Bounds on the lowest ²A₁ and ⁴B₂ levels of LiHe₂⁴⁺ (equilateral triangle, R = 1 bohr)

Three electrons move in the continuum around fixed nuclei: Li, He(1) and He(2) form an equilateral triangle of side R, where R = 1. In atomic units Ĥ = h₁ + h₂ + h₃ + 1/r₁₂ + 1/r₁₃ + 1/r₂₃, with h = −∇²/2 − 3/r_Li − 2/r_He(1) − 2/r_He(2). Energies omit the nuclear repulsion, 4/1 + 2·6/1 = 16. The point group is C2v, with Li at (0, 0, 0.49), He(1) at (0, 0.50, −0.37) and He(2) at (0, −0.50, −0.37). In each of the sectors ²A₁ (totally symmetric) and ⁴B₂ (transforming like y), the levels are E₀ ≤ E₁ ≤ …, with each multiplet counted once. Enclose E₀.

Bounds are rounded outwards (lower ones and ρ down, upper ones up). Percentage gaps come from the printed numbers.

The simplest bound unites the centres. With the hydrogen-like g_A = −∇²/2 − 7/r_A, h = (3/7)g_Li + (2/7)g_He(1) + (2/7)g_He(2), so dropping the repulsion and filling each g's shells gives at least −55.125 for doublets (1s² 2s) and −36.75 for quartets (1s 2s 2p). The states of h below −1.23 are counted by the eigenvalues above 1 of its Birman–Schwinger kernel. Expanding that in 1950 Sturmians, with a bound on the rest, shows that eigenvalue number 30 is at most 0.957, so there are only 29: 12×a₁ + 7×b₂ + 7×b₁ + 3×a₂. Gaussian orbitals |i⟩ approximate those, and 4×a₁ + 2×b₂ + 2×b₁ + a₂ more allow for correlation. Bounds on their residuals prove h ≥ Σ eᵢ|i⟩⟨i| − 1.23(1 − P), where P projects on all 38. These are the main ones used below, with their radius about the centre of charge, their mean inverse distance from each kind of centre (which shows where they sit) and their e:

orbital | √⟨r²⟩ | ⟨1/r_Li⟩ | ⟨1/r_He(1)⟩ | e
1a₁ | 0.659 | 2.59 | 1.29 | −8.902
2a₁ | 0.859 | 1.72 | 1.53 | −6.275
1b₂ | 0.957 | 1.02 | 1.61 | −5.446
1b₁ | 1.14 | 1.03 | 0.94 | −4.249
3a₁ | 1.6 | 0.92 | 0.72 | −3.461
2b₂ | 1.5 | 0.91 | 0.86 | −2.992
4a₁ | 1.6 | 0.81 | 0.84 | −2.927
1a₂ | 1.8 | 0.65 | 0.69 | −2.530
3b₂ | 2.2 | 0.55 | 0.66 | −2.408

Without repulsion a configuration has its bare energy, the sum of its e. Bazley's projection restores part of the repulsion: by Cauchy–Schwarz, 1/r₁₂ is at least the operator that is (Q r₁₂ Q)⁻¹ on a set Q of orbital pairs and 0 elsewhere. One use of it is to split Ĥ into pairs, as half the sum of hᵢ + hⱼ + 2/rᵢⱼ. Each term is then above −13.345 (³A₁) as a triplet and −15.003 (¹A₁) as a singlet. That gives (3/4)(−13.345 − 15.003) ≥ −21.261 for doublets, which have on average 3/2 pairs of each kind, and (3/2)(−13.345) ≥ −20.018 for quartets, whose three pairs are all triplets. With the three projected repulsions kept together, a state with an electron outside P is only known to lie above the other two electrons' bound plus that electron's −1.23. That is a ceiling on the bounds, at −16.328 − 1.23 = −17.558 for doublets and −14.244 − 1.23 = −15.474 for quartets. With all pairs in Q, the sectors with the lowest bounds are:

sector | lowest configuration | bare | configurations | E₀ ≥
²A₁ | (1a₁)² 2a₁ | −8.902 − 8.902 − 6.275 = −24.079 | 4856 | −20.523
²B₂ | (1a₁)² 1b₂ | −8.902 − 8.902 − 5.446 = −23.250 | 4569 | −19.887
²B₁ | (1a₁)² 1b₁ | −8.902 − 8.902 − 4.249 = −22.053 | 4569 | −18.861
²A₂ | (1a₁)² 1a₂ | −8.902 − 8.902 − 2.530 = −20.334 | 4284 | −17.703
⁴B₂ | 1a₁ 2a₁ 1b₂ | −8.902 − 6.275 − 5.446 = −20.623 | 2118 | −17.952
⁴B₁ | 1a₁ 2a₁ 1b₁ | −8.902 − 6.275 − 4.249 = −19.426 | 2118 | −16.864
⁴A₁ | 1a₁ 2a₁ 3a₁ | −8.902 − 6.275 − 3.461 = −18.638 | 2132 | −16.400
⁴A₂ | 1a₁ 1b₂ 1b₁ | −8.902 − 5.446 − 4.249 = −18.597 | 2068 | −16.095

The next bare energies in ²A₁ are 1a₁ (2a₁)² at −21.452, (1a₁)² 3a₁ at −21.265 and (1a₁)² 4a₁ at −20.731. The next bare energies in ⁴B₂ are 1a₁ 2a₁ 2b₂ at −18.169, 1a₁ 1b₂ 3a₁ at −17.809 and 1a₁ 2a₁ 3b₂ at −17.585. With Q limited to pairs of the lowest orbitals (44 s in all), the ceiling and the first two levels' bounds are:

orbitals | ²A₁ ceiling | E₀ ≥ | E₁ ≥ | ⁴B₂ ceiling | E₀ ≥ | E₁ ≥
2 | −17.720 | −20.870 | −19.952 | −15.579 | −19.774 | −17.811
3 | −17.707 | −20.851 | −19.939 | −15.557 | −18.163 | −17.320
4 | −17.702 | −20.845 | −19.934 | −15.557 | −18.163 | −17.320
6 | −17.672 | −20.794 | −19.370 | −15.541 | −18.129 | −16.720
9 | −17.664 | −20.747 | −18.989 | −15.525 | −18.101 | −16.704
13 | −17.658 | −20.735 | −18.587 | −15.523 | −18.075 | −15.996
29 | −17.645 | −20.703 | −18.554 | −15.514 | −18.051 | −15.970
33 | −17.604 | −20.626 | −18.488 | −15.493 | −18.005 | −15.934
38 | −17.558 | −20.523 | −18.426 | −15.474 | −17.952 | −15.908

For a normalized ψ of K symmetrized correlated Gaussians, λ = ⟨Ĥ⟩ is an upper bound and r = (Ĥ − λ)ψ is the residual. If λ < ρ ≤ E₁, then (Ĥ − E₀)(Ĥ − ρ) ≥ 0, which gives Temple's E₀ ≥ λ − ‖r‖²/(ρ − λ). Even with half its kinetic energy, h is certified to stay above −13.8. So with T the electrons' kinetic energy and any s > 0, Ĥ + c ≥ (T + s)/2 for c = 41.4 + s/2. Dividing the product by Ĥ + c discounts the residual's short wavelengths, and gives the weighted bound E₀ ≥ λ − μ(ρ + c)/(ρ − λ) for a certified μ ≥ 2⟨r|(T + s)⁻¹|r⟩. Both norms are rounded up far enough to cover the rounding of λ.

²A₁ has ρ = −18.426, s = 10 and c = 46.4:

K | λ | ‖r‖² | μ | Temple's bound | weighted bound | seconds
2 | −19.675 | 47.7 | 0.863 | −57.9 | −39.004 | 0.2
4 | −19.973 | 44.1 | 0.552 | −48.5 | −29.955 | 0.5
8 | −20.186 | 26.6 | 0.242 | −35.3 | −24.033 | 1.0
16 | −20.303 | 22.5 | 0.107 | −32.3 | −21.898 | 2.5
32 | −20.345 | 13.3 | 0.0347 | −27.28 | −20.851 | 8.1
64 | −20.358 | 6.68 | 0.0106 | −23.82 | −20.512 | 26
128 | −20.3626 | 4.03 | 0.00244 | −22.45 | −20.3979 | 94

In the last row ρ − λ = 1.9366, so the weighted bound subtracts 0.00244·27.974/1.9366 ≤ 0.0353.

⁴B₂ has ρ = −15.908, s = 10 and c = 46.4:

K | λ | ‖r‖² | μ | Temple's bound | weighted bound | seconds
2 | −17.223 | 42.1 | 0.835 | −49.3 | −36.585 | 0.2
4 | −17.636 | 32.6 | 0.342 | −36.6 | −23.671 | 0.5
8 | −17.788 | 22.3 | 0.158 | −29.7 | −20.351 | 1.1
16 | −17.865 | 16.2 | 0.0702 | −26.15 | −18.959 | 2.9
32 | −17.892 | 10.1 | 0.0222 | −22.99 | −18.234 | 8.5
64 | −17.9017 | 5.44 | 0.00572 | −20.64 | −17.9892 | 26
128 | −17.9039 | 2.49 | 0.00130 | −19.16 | −17.9238 | 96

In the last row ρ − λ = 1.9959, so the weighted bound subtracts 0.00130·30.492/1.9959 ≤ 0.0199.

Here are the lower bounds together. In brackets is each one's gap to the best upper bound, relative to the ionization energy (the ion's ground energy, from a separate trial function, less this level's upper bound: −16.243 + 20.362 = 4.119 for ²A₁) and the mean electron repulsion (2.610 for ⁴B₂).

method | ²A₁ | ⁴B₂
united centres | −55.125 (844%) | −36.75 (722%)
bare | −24.079 (90%) | −20.623 (104%)
pairs | −21.261 (22%) | −20.018 (81%)
Bazley, 38 orbitals | −20.523 (3.9%) | −17.952 (1.8%)
Temple | −22.45 (51%) | −19.16 (48%)
weighted | −20.3979 (0.86%) | −17.9238 (0.76%)
E₀ ∈ | [−20.3979, −20.3626] | [−17.9238, −17.9039]

⁴B₂ − ²A₁ is in [2.4388, 2.4940], and the first row whose bound on ⁴B₂ proves that order is "pairs". Adding 16 for the centres puts ²A₁ above −4.398, at least 4.824 above separated ground-state Li⁺ + He⁺ + He²⁺ (at most −(3 − 5/16)² − 2 ≤ −9.222, by a screened 1s² trial function). Adding 16 for the centres puts ⁴B₂ above −1.924, at least 6.576 above separated ground-state Li²⁺ + He⁺ + He⁺ (−9/2 − 2 − 2 = −8.5). The lowest doublet is ²A₁, as the same methods give ²B₂ ≥ −19.887, ²B₁ ≥ −18.861 and ²A₂ ≥ −17.703. The lowest quartet is ⁴B₂, as the same methods give ⁴B₁ ≥ −16.864, ⁴A₁ ≥ −16.400 and ⁴A₂ ≥ −16.095. The last trial functions have these means, which are not bounds (Σ runs over the electrons or their pairs, and equivalent centres are averaged):

state | kinetic energy | r₁₂ | Σ1/rᵢⱼ | Σ1/r_Li | Σ1/r_He(1)
²A₁ | 11.019 | 1.11 | 3.468 | 6.236 | 4.035
⁴B₂ | 11.898 | 1.31 | 2.610 | 5.126 | 4.259